Covering a molecule with small reduced density matrices: 10 electrons in 8 orbitals of Fe(CO)₂

Fe(CO)₂, linear at the metal. It lies along z. Bond lengths in Å: C4–O5 1.15. We keep 10 electrons in 8 atom-centred combinations of ROHF/def2-SVP orbitals of the triplet, and freeze the other 44. They are 1 = py(C4), 2 = py(O5), 3 = dyz(Fe), 4 = dxz(Fe), 5 = sd(Fe), 6 = dxy(Fe), 7 = dx²−y²(Fe), 8 = sd′(Fe).

H = Σ h_pq E_pq + ½ Σ (pq|rs)(E_pq E_rs − δ_qr E_ps), where E_pq = a_p†a_q + b_p†b_q, and a and b annihilate up and down electrons. Our bounds are for this finite model, defined by these rounded integrals, with h_pq = h_qp, (pq|rs) = (qp|rs) = (rs|pq) and all others zero. Repulsion integrals under 3 were replaced by their mean field. All energies are in millihartree.
h11 = −2940, h22 = −2665, h33 = −5490, h44 = −5354, h55 = −4202, h66 = −5787, h77 = −5789, h88 = −4038, h12 = −138, h13 = −44, h14 = 1, h16 = −1, h17 = 7, h23 = 38, h27 = −3, h36 = −1, h37 = 30, h46 = 53, h58 = 1469, h78 = −1
(11|11) = 644, (11|22) = 391, (11|33) = 272, (11|44) = 281, (11|55) = 246, (11|66) = 269, (11|77) = 269, (11|88) = 287, (22|22) = 834, (22|33) = 175, (22|44) = 183, (22|55) = 168, (22|66) = 175, (22|77) = 175, (22|88) = 184, (33|33) = 785, (33|44) = 699, (33|55) = 538, (33|66) = 780, (33|77) = 778, (33|88) = 555, (44|44) = 727, (44|55) = 521, (44|66) = 747, (44|77) = 750, (44|88) = 539, (55|55) = 435, (55|66) = 559, (55|77) = 559, (55|88) = 430, (66|66) = 906, (66|77) = 865, (66|88) = 572, (77|77) = 907, (77|88) = 572, (88|88) = 457
(12|12) = 7, (18|18) = 9, (34|34) = 28, (35|35) = 12, (36|36) = 30, (37|37) = 32, (38|38) = 13, (45|45) = 12, (46|46) = 30, (47|47) = 28, (48|48) = 13, (56|56) = 23, (57|57) = 23, (58|58) = 117, (67|67) = 21, (68|68) = 21, (78|78) = 21
(11|13) = 4, (11|58) = −25, (22|12) = −10, (22|13) = 6, (22|23) = −7, (22|58) = −8, (33|12) = −7, (33|13) = 18, (33|23) = −8, (33|37) = −6, (33|46) = −4, (33|57) = −12, (33|58) = −228, (33|78) = 10, (44|12) = −7, (44|13) = 14, (44|23) = −7, (44|46) = −8, (44|57) = 12, (44|58) = −215, (44|78) = −9, (55|12) = −5, (55|13) = 8, (55|23) = −4, (55|46) = −4, (55|58) = −143, (66|12) = −7, (66|13) = 18, (66|17) = 3, (66|23) = −9, (66|37) = −15, (66|46) = −11, (66|58) = −236, (77|12) = −7, (77|13) = 18, (77|17) = 3, (77|23) = −9, (77|37) = −7, (77|46) = −18, (77|58) = −237, (88|12) = −6, (88|13) = 10, (88|23) = −4, (88|46) = −3, (88|58) = −158
(13|58) = −9, (23|58) = 4, (34|56) = 12, (34|68) = −10, (35|37) = 4, (35|38) = −9, (35|46) = −4, (36|45) = −4, (36|47) = 13, (36|48) = 7, (36|67) = 4, (37|38) = −7, (37|46) = −12, (38|46) = 7, (45|47) = −4, (45|48) = −8, (47|48) = 6, (47|67) = 4, (56|68) = −16, (57|78) = −16

We want to raise a lower bound on the energy E of the lowest triplet by treating small clusters of orbitals exactly. Which clusters should they be, and how much does it matter that they agree where they overlap? The variational 2-RDM (two-electron reduced density matrix) lower bound, or bootstrap, is a semidefinite program. Its unknowns are the one- and two-body moments (expectation values), and it minimizes ⟨H⟩ under conditions that the true state meets. The moments that it finds, the minimizer, need not be those of any state. They can be taken real, and averaged over spin rotations. For an open shell, averaging over rotations makes the program smaller but the bound weaker. We start with the sum rules ⟨N⟩ = 10, ⟨E_pq N⟩ = 10⟨E_pq⟩ and ⟨S²⟩ = 2, and with ⟨O†O⟩ ≥ 0 for every O that removes two electrons (the P condition), adds two (Q) or moves one (G). At each step we try several further conditions, and keep the cheapest that gains at least half as much as the best.

For orbital 1, say, α1 = a1†a1, β1 = b1†b1, α1′ = 1 − α1, n1 = E11, m1 = 2 − n1, q1 = n1 − 1, S1 is its spin, and z1, s1 and d1 project on zero, single and double occupation. A configuration lists the number of electrons in each orbital. The upper bound comes from a truncated configuration-interaction (CI) trial state, here multireference CISD (up to two electrons moved from 11222110, 02222110 or 12122110), at −25833.451. Its main configurations, with their weights rounded down, are 11222110 39.6%, 02222110 36.5%, 12122110 9.8%, 21122110 3.7%, 20222110 2.3%, 12121111 1.5%. We build several such states with the help of full CI, which is affordable here, and pick one with a small error. Full CI also guides the search, by showing how much is left to gain. Numbers are computed in floating point unless they are called proved. Proved bounds are rounded outwards. Unproved energies and gains can be off by 1 in their last digit, as we round them so that they add up. Working uses the printed numbers, an expectation value given without working uses the unrounded moments, and a 0 may be a small number rounded.

Step 1. P, Q and G give −25858.817, which leaves a gap of 25.366. We show a few of the moments, rounded, in units of 10⁻³. We mostly pick ones that differ a lot from the trial state's, or that a test below depends on.
moment | meaning | trial state | minimizer
m4 | holes in dxz(Fe) | 12 | 128
q6 | excess electrons in dxy(Fe) | 11 | 126
q7 | excess electrons in dx²−y²(Fe) | 14 | 125
s6 | dxy(Fe) singly occupied | 989 | 872
m4q6 | holes in dxz(Fe) times excess electrons in dxy(Fe) | 11 | 77
m4q7 | holes in dxz(Fe) times excess electrons in dx²−y²(Fe) | 10 | 77
E85 | an electron from sd(Fe) to sd′(Fe) | −58 | −61
Against the trial state, the minimizer changes the terms of H that move no electrons by +11.21. Among the others, it saves most on moving an electron from sd(Fe) to sd′(Fe) (−13.15), then a pair from sd(Fe) to sd′(Fe) (−8.07), then an electron from dyz(Fe) to py(C4) (−7.01).

Erdahl's T1 condition is ⟨O†O + OO†⟩ ≥ 0 for any sum O of products of three annihilators. The three-body terms cancel. T2 is like T1, but for products of a creator followed by two annihilators. The negative eigenvalues of the whole T1 matrix, over spin orbitals, add up to −689 in those units, with most weight on products of the orbitals 358 (10%), 458 (10%), 123 (6%) and 134 (5%). Those of T2 add up to −2992, led by 8†58 (4%), 8†38 (2%), 1†58 (2%) and 8†78 (2%).

To find the numbered tests, we scan thousands of simple inequalities at the minimizer, and pick a few that it breaks, favouring short ones with a large estimated gain.

(1) X = α6 + β6 + α7 + β7 − β4′ − 2 takes integer values, so X(X − 1) ≥ 0.
⟨½X(X − 1)⟩ = ⟨3 + 3 β4′ − 2 α6 − 2 β6 − 2 α7 − 2 β7 − β4′α6 − β4′β6 − β4′α7 − β4′β7 + α6β6 + α6α7 + β6α7 + α6β7 + β6β7 + α7β7⟩ = 3000 + 3(64) − 2(563) − 2(563) − 2(562) − 2(562) − 55 − 48 − 55 − 47 + 127 + 368 + 247 + 247 + 368 + 126 = −30, which is impossible. The trial state gives 5.9.

(2) X = q6 + q7 − m4, the electrons in dxz(Fe), dxy(Fe) and dx²−y²(Fe) less 4, takes integer values, so X² ≥ X.
⟨X⟩ = ⟨q6 + q7 − m4⟩ = 126 + 125 − 128 = 123
⟨X²⟩ = ⟨2 + m4 + 2 z4 − s6 − s7 − 2 m4q6 − 2 m4q7 + 2 q6q7⟩ = 2000 + 128 + 2(5) − 872 − 873 − 2(77) − 2(77) + 2(−21) = 43
⟨½X(X − 1)⟩ = ½(43) − ½(123) = −40, which is impossible. The trial state gives 1.8.

We can ask that a few orbitals have a positive reduced density matrix, with only the electron numbers and spins that the other orbitals can complete. Its higher moments are new unknowns, shared with any other condition on those orbitals.
A condition's cost is its number of Lagrange multipliers: one for an equation or inequality, and r(r + 1)/2 for each spin block with r rows, which makes 6304 for P, Q and G. Its least eigenvalue is that of its matrix at the current minimizer, in the moments' units, with a row for each distinct product of operators. Its gain is the rise in the bound when we add it and solve again. A density matrix has a row for each allowed state. Higher moments are chosen to make the least eigenvalue as large as possible, even where kept conditions share them.
We rank the small sets of orbitals by an estimate of their gain, and try the leading ones and a few others. Once we have kept two sets of four orbitals, we rank only sets of three, and try a set of four only if a test points to it or it was a runner-up in the last step.
condition | cost | least eigenvalue | gain
density matrix of {1,2,3} | 104 | −1.4 | 3.014
density matrix of {1,3,5} | 104 | 0.13 | 0.000
density matrix of {4,6,7} | 104 | −1.2 | 1.705
density matrix of {5,6,8} | 104 | −1.6 | 2.373
density matrix of {5,7,8} | 104 | −1.7 | 2.727
density matrix of {4,5,7,8} | 879 | −0.51 | 4.062
density matrix of {5,6,7,8} | 879 | −0.50 | 5.265
We keep the density matrix of {1,2,3}, and the gap falls to 22.352.

T2′ extends T2 by letting each of its two squares add its own single annihilators, on any of the same orbitals, to O. Braces limit O to some orbitals. Doublet or quartet limits O to that spin. Three-positivity is ⟨O†O⟩ ≥ 0 for every O with terms of degree one and three, with the three-body moments as new unknowns.
How much of that density matrix was needed? Each of these follows from it, and is tried in its place.
condition | cost | least eigenvalue | gain | part of its gain
T1 on {1,2,3} | 37 | −11 | 1.835 | 61%
quartet T2 on {1,2,3} | 45 | −5.6 | 0.293 | 10%
density matrices of {1,2}, {1,3} and {2,3} | 45 | −1.2 | 0.888 | 29%
T2′ on {1,2,3} | 606 | −18 | 0.763 | 25%
T1 on {1,2,3} plus T2′ on {1,2,3} | 643 | – | 2.572 | 85%
three-positivity on {1,2,3} | 1094 | −18 | 2.929 | 97%

Step 2. The unit is now 10⁻⁴.
moment | meaning | trial state | minimizer
d8 | sd′(Fe) doubly occupied | 214 | 467
m4 | holes in dxz(Fe) | 116 | 1200
s6 | dxy(Fe) singly occupied | 9889 | 8937
S5·S8 | spin correlation of sd(Fe) and sd′(Fe) | −107 | −223
E85 | an electron from sd(Fe) to sd′(Fe) | −576 | −663

(3) X = β5′ + α8 − β8 takes integer values, so X(X − 1) ≥ 0.
⟨½X(X − 1)⟩ = ⟨β8 + β5′α8 − β5′β8 − α8β8⟩ = 535 + 385 − 534 − 467 = −81, which is impossible. The trial state gives 121.

(4) The spin of sd′(Fe) can't pair fully with py(O5) and sd(Fe) at once. They have spin j ≤ 1, and its product with a spin ½ is at least −(j + 1)/2. So S8·(S2 + S5) ≥ −s8.
⟨s8 + S2·S8 + S5·S8⟩ = 138 + (−24) + (−223) = −109, which is impossible. The trial state gives 271.

condition | cost | least eigenvalue | gain
density matrix of {5,8} | 15 | −25 | 0.609
density matrix of {2,5,8} | 104 | −6.8 | 0.625
density matrix of {3,5,8} | 104 | −9.3 | 1.312
density matrix of {4,5,7} | 104 | −0.99 | 0.010
density matrix of {5,6,8} | 104 | −17 | 2.829
density matrix of {5,7,8} | 104 | −16 | 3.029
density matrix of {4,5,7,8} | 879 | −4.8 | 4.075
density matrix of {5,6,7,8} | 879 | −4.8 | 5.500
We keep the density matrix of {5,7,8}, and the gap falls to 19.323.

Step 3. The unit is now 10⁻³.
moment | meaning | trial state | minimizer
m4 | holes in dxz(Fe) | 12 | 133
s7 | dx²−y²(Fe) singly occupied | 984 | 877
q2m3 | excess electrons in py(O5) times holes in dyz(Fe) | 125 | 186
S1·S3 | spin correlation of py(C4) and dyz(Fe) | −83 | −115
E85 | an electron from sd(Fe) to sd′(Fe) | −58 | −70

The negative eigenvalues of T1 add up to −384, led by 458 (7%), 358 (6%), 145 (6%) and 568 (6%). Those of T2 add up to −2153, led by 8†58 (2%), 6†58 (2%), 7†12 (2%) and 1†13 (1%).

(5) This tests the amplitude for moving an electron from dyz(Fe) to dx²−y²(Fe) with the T1 operators u = a1a2a3 and v = a1a2a7, writing (u,v) for ⟨u†v + vu†⟩.
(u,u) = ⟨α1α2α3 + α1′α2′α3′⟩ = ⟨α3′ + α1α2 − α1α3′ − α2α3′⟩ = 141 + 110 − 120 − 131 = 0
(v,v) = ⟨α1α2α7 + α1′α2′α7′⟩ = ⟨1 − α1 − α2 − α7 + α1α2 + α1α7 + α2α7⟩ = 1000 − 364 − 746 − 559 + 110 + 198 + 415 = 54
(u,v) = ⟨−a7†a3 + a7†a3α1 + a7†a3α2⟩ = −44 + 1 + 30 = −13
For O = 6u + v, (O,O) = 36(0) + 54 + 12(−13) = −102, which is impossible. The trial state gives 81.

An independent density matrix keeps its higher moments to itself, which matters only if it has two or more orbitals in common with another.
condition | cost | least eigenvalue | gain if independent | gain
density matrix of {1,2,7} | 104 | −0.26 | 0.021 | 0.024
density matrix of {1,2,8} | 104 | −0.21 | 0.163 | 0.186
density matrix of {1,5,8} | 104 | −0.03 | 0.002 | 0.002
density matrix of {5,6,8} | 104 | −1.4 | 1.114 | 1.123
density matrix of {1,2,3,7} | 879 | −0.18 | 1.215 | 1.215
density matrix of {3,4,6,7} | 879 | −0.73 | – | 3.455
density matrix of {4,5,6,8} | 879 | −0.39 | 1.476 | 1.485
density matrix of {5,6,7,8} | 879 | −0.39 | 2.471 | 2.471
We keep the density matrix of {3,4,6,7}, and the gap falls to 15.868.

Step 4.
moment | meaning | trial state | minimizer
m4 | holes in dxz(Fe) | 12 | 81
s7 | dx²−y²(Fe) singly occupied | 984 | 926
m5n8 | holes in sd(Fe) times electrons in sd′(Fe) | 122 | 168
m5q6 | holes in sd(Fe) times excess electrons in dxy(Fe) | 1 | 43
E85 | an electron from sd(Fe) to sd′(Fe) | −58 | −67
Against the trial state, the minimizer changes the terms of H that move no electrons by +15.92. Among the others, it saves most on moving an electron from sd(Fe) to sd′(Fe) (−11.68), then a pair from sd(Fe) to sd′(Fe) (−6.48), then two electrons from dyz(Fe) and dxz(Fe) to dxy(Fe) and dx²−y²(Fe) (−4.53).

(6) This tests the amplitude for moving an electron from sd(Fe) to sd′(Fe) with the T1 operators u = a5b6a8, v = a5b5a6 and w = a6a8b8.
(u,u) = ⟨α5β6α8 + α5′β6′α8′⟩ = ⟨α5′ − α5′β6 − α5′α8 + β6α8⟩ = 57 − 35 − 49 + 30 = 3
(v,v) = ⟨α5β5α6 + α5′β5′α6′⟩ = ⟨α6 + α5′β5′ − α5′α6 − β5′α6⟩ = 532 + 34 − 42 − 35 = 489
(w,w) = ⟨α6α8β8 + α6′α8′β8′⟩ = ⟨1 − α6 − α8 − β8 + α6α8 + α6β8 + α8β8⟩ = 1000 − 532 − 53 − 53 + 33 + 30 + 32 = 457
(u,v) = ⟨a8†b6†b5a6⟩ = 65
(u,w) = ⟨−a6†b8†b6a5⟩ = −65
(v,w) = ⟨a8†b8†b5a5⟩ = −159
For O = 10u − v + w, (O,O) = 100(3) + 489 + 457 − 20(65) + 20(−65) − 2(−159) = −1036, which is impossible. The trial state gives 251.

condition | cost | least eigenvalue | gain if independent | gain
density matrix of {1,2,6} | 104 | −0.83 | 0.039 | 0.039
density matrix of {3,5,7} | 104 | 0.03 | 0.000 | 0.002
density matrix of {4,5,8} | 104 | −0.52 | 0.203 | 0.230
density matrix of {5,6,8} | 104 | −1.3 | 1.099 | 1.110
density matrix of {3,5,6,8} | 879 | −0.36 | 1.923 | 1.932
density matrix of {4,5,6,8} | 879 | −0.37 | 1.582 | 1.597
density matrix of {5,6,7,8} | 879 | −0.35 | 2.196 | 2.204
We keep the density matrix of {5,6,8}, and the gap falls to 14.758.

Step 5. The unit is now 10⁻⁴.
moment | meaning | trial state | minimizer
m4 | holes in dxz(Fe) | 116 | 837
s7 | dx²−y²(Fe) singly occupied | 9841 | 9246
q2m3 | excess electrons in py(O5) times holes in dyz(Fe) | 1251 | 1673
S1·S3 | spin correlation of py(C4) and dyz(Fe) | −832 | −1060
E85 | an electron from sd(Fe) to sd′(Fe) | −576 | −698

The negative eigenvalues of T1 add up to −2642, led by 128 (10%), 568 (8%), 578 (8%) and 123 (7%). Those of T2 add up to −19426, led by 5†12 (2%), 3†45 (2%), 4†58 (1%) and 5†58 (1%).

(7) This tests the amplitude for moving an electron from py(O5) to dx²−y²(Fe) with the T1 operators u = a1a2a3 and v = a1a3a7.
(u,u) = ⟨α1α2α3 + α1′α2′α3′⟩ = ⟨α3′ + α1α2 − α1α3′ − α2α3′⟩ = 1246 + 1021 − 1092 − 1174 = 1
(v,v) = ⟨α1α3α7 + α1′α3′α7′⟩ = ⟨α3′ − α1α3′ + α1α7 − α3′α7⟩ = 1246 − 1092 + 1875 − 726 = 1303
(u,v) = ⟨−a7†a2α1 + a7†a2α3′⟩ = −267 + 105 = −162
For O = 12u + v, (O,O) = 144(1) + 1303 + 24(−162) = −2441, which is impossible. The trial state gives 3351.

condition | cost | least eigenvalue | gain if independent | gain
density matrix of {1,2,6} | 104 | −7.5 | 0.045 | 0.046
density matrix of {1,2,7} | 104 | −6.0 | 0.044 | 0.051
density matrix of {4,5,7} | 104 | −2.9 | 0.071 | 0.080
density matrix of {4,5,8} | 104 | −5.0 | 0.174 | 0.192
density matrix of {1,2,3,7} | 879 | −1.8 | 0.967 | 0.977
density matrix of {3,5,6,8} | 879 | −1.4 | 0.813 | 0.822
density matrix of {3,5,7,8} | 879 | −2.2 | 1.433 | 1.483
density matrix of {4,5,7,8} | 879 | −3.0 | 0.773 | 0.782
density matrix of {5,6,7,8} | 879 | −1.1 | 1.086 | 1.094
We keep the density matrix of {3,5,7,8}, and the gap falls to 13.275.

These five additions cost 2070. Leaving out each addition in turn would lose 3.209, 0.000, 3.649, 0.850 and 1.483. So the density matrix of {5,7,8} could now be dropped. For comparison, P, Q and G would leave 16.881 with all of T1 at a cost of 15792, or 6.051 with all of T2′ at a cost of 164856.

For the member of the multiplet with Sz = S, which S₊ annihilates, instead of the average over rotations, P, Q and G alone would cost 18200 and leave an energy gap of 11.998.

For the conditions that we kept, the Lagrange multipliers write H as a constant plus terms with nonnegative expectation values (a sum-of-squares certificate, too long to print). Rounding them and the trial state, checking in exact arithmetic and rounding the result outwards proves −25846.726 ≤ E ≤ −25833.450.
Evaluating the certificate in the trial state shows where the remaining gap is, rounded so as to add up: 0.429 in P, 1.680 in Q, 7.606 in G, 0.881 in the density matrix of {1,2,3}, 0.002 in the density matrix of {5,7,8}, 1.083 in the density matrix of {3,4,6,7}, 0.776 in the density matrix of {5,6,8} and 0.818 in the density matrix of {3,5,7,8}. Full CI gives −25836.514, so 3.063 of the gap is the trial state's own error.